Extinction rate of an epidemic with temporary immunity

Each site of an infinite chain is empty (0) or holds a particle (infected, I, or recovered and immune, R). Strings of adjacent sites change as follows:
I → R at rate 1
R → 0 at rate 1.5
I0 → II and 0I → II at rate 0.5 each
I → 0 at rate 0.75
Bound the gap α above the empty state: the supremum of the rates at which the mean particle number decays exponentially from every finite start.

Bounds are rounded outwards (lower ones down, upper ones up). Percentages come from the printed bounds.

Let [w] count the occurrences of a pattern w, with * for any site, and let a prime denote the expected rate of change. Empty sites can be eliminated, as in [I0] = [I] − [II] − [IR]. Then
[I]′ = −0.75[I] − [II] − 0.5[IR] − 0.5[RI]
[R]′ = [I] − 1.5[R]
[II]′ = [I] − 4.5[II] − 0.5[IR] − 0.5[RI] + [I*I] − [III] − [IRI]
[IR]′ = [II] − 3.25[IR] + 0.5[I*R] − 0.5[IIR] − 0.5[IRR]
[RI]′ = [II] − 3.25[RI] + 0.5[R*I] − 0.5[RII] − 0.5[RRI]

Lower bounds. These equations need not close. It is enough to find a combination F, at least a multiple of the particle number, with F′ ≤ −γF in every finite configuration; then α ≥ γ.
- F = 50[I] + [R] has F′ = −36.5[I] − 1.5[R] − 50[II] − 25[IR] − 25[RI]. On the configurations I, R, II, IR, RI, RR, −F′/F is 0.73, 1.50, 1.23, 1.24, 1.24, 1.50. In general −F′ − 0.73F = 0.77[R] + 50[II] + 25[IR] + 25[RI] ≥ 0, so α ≥ 0.73.
- F = 50[I] + [R] − 19[II] − 7[IR] − 7[RI] = 31[I] + [R] + 7[0I] + 12[I0] + 5[IR] has F′ = −55.5[I] − 1.5[R] + 21.5[II] + 7.25[IR] + 7.25[RI] − 19[I*I] − 3.5[I*R] + 19[III] + 3.5[IIR] + 19[IRI] + 3.5[IRR] − 3.5[R*I] + 3.5[RII] + 3.5[RRI]. On the configurations I, R, II, IR, RI, RR, −F′/F is 1.11, 1.50, 1.10, 1.13, 1.13, 1.50. In general −F′ − 1.09F = 0.21[I] + 0.41[R] + 0.79[I0] + 1.17[IR] + 0.38[RI] + 19[I0I] + 3.5[I0R] + 3.5[R0I] ≥ 0, so α ≥ 1.09.

Upper bounds. Ending the process once its particles span more than 2 sites only speeds the decay. The shapes I, R, II, IR, RI, RR then have the generator G = [[−2.75,1,1,0,0,0], [0,−1.5,0,0,0,0], [1.5,0,−4.5,1,1,0], [1.5,0.75,0,−3.75,0,1], [1.5,0.75,0,0,−3.75,1], [0,3,0,0,0,−3]]. The vector f = (4, 1, 4, 3, 3, 1) has −Gf = (6, 1.5, 6, 3.5, 3.5, 0) ≤ 1.50f, so α ≤ 1.50. Widths 1, 2, 3, 5, 7 with f optimized give 1.51, 1.50, 1.35, 1.175, 1.1497 (the last in 2 s).

An F with F′ ≥ −γF likewise gives α ≤ γ. Linear programs over the patterns up to each length, verified in integers, give:
length | α ≥ | α ≤ | seconds
1 | 0.748 | 1.50 | 0.2
2 | 1.132 | 1.34 | 0.2
3 | 1.1429 | 1.214 | 0.2
4 | 1.1434 | 1.171 | 0.6
5 | 1.1434 | 1.155 | 6

So 1.1434 ≤ α ≤ 1.1497, a width of 0.55% of the upper bound. Counts of single sites reach 65% of the upper bound.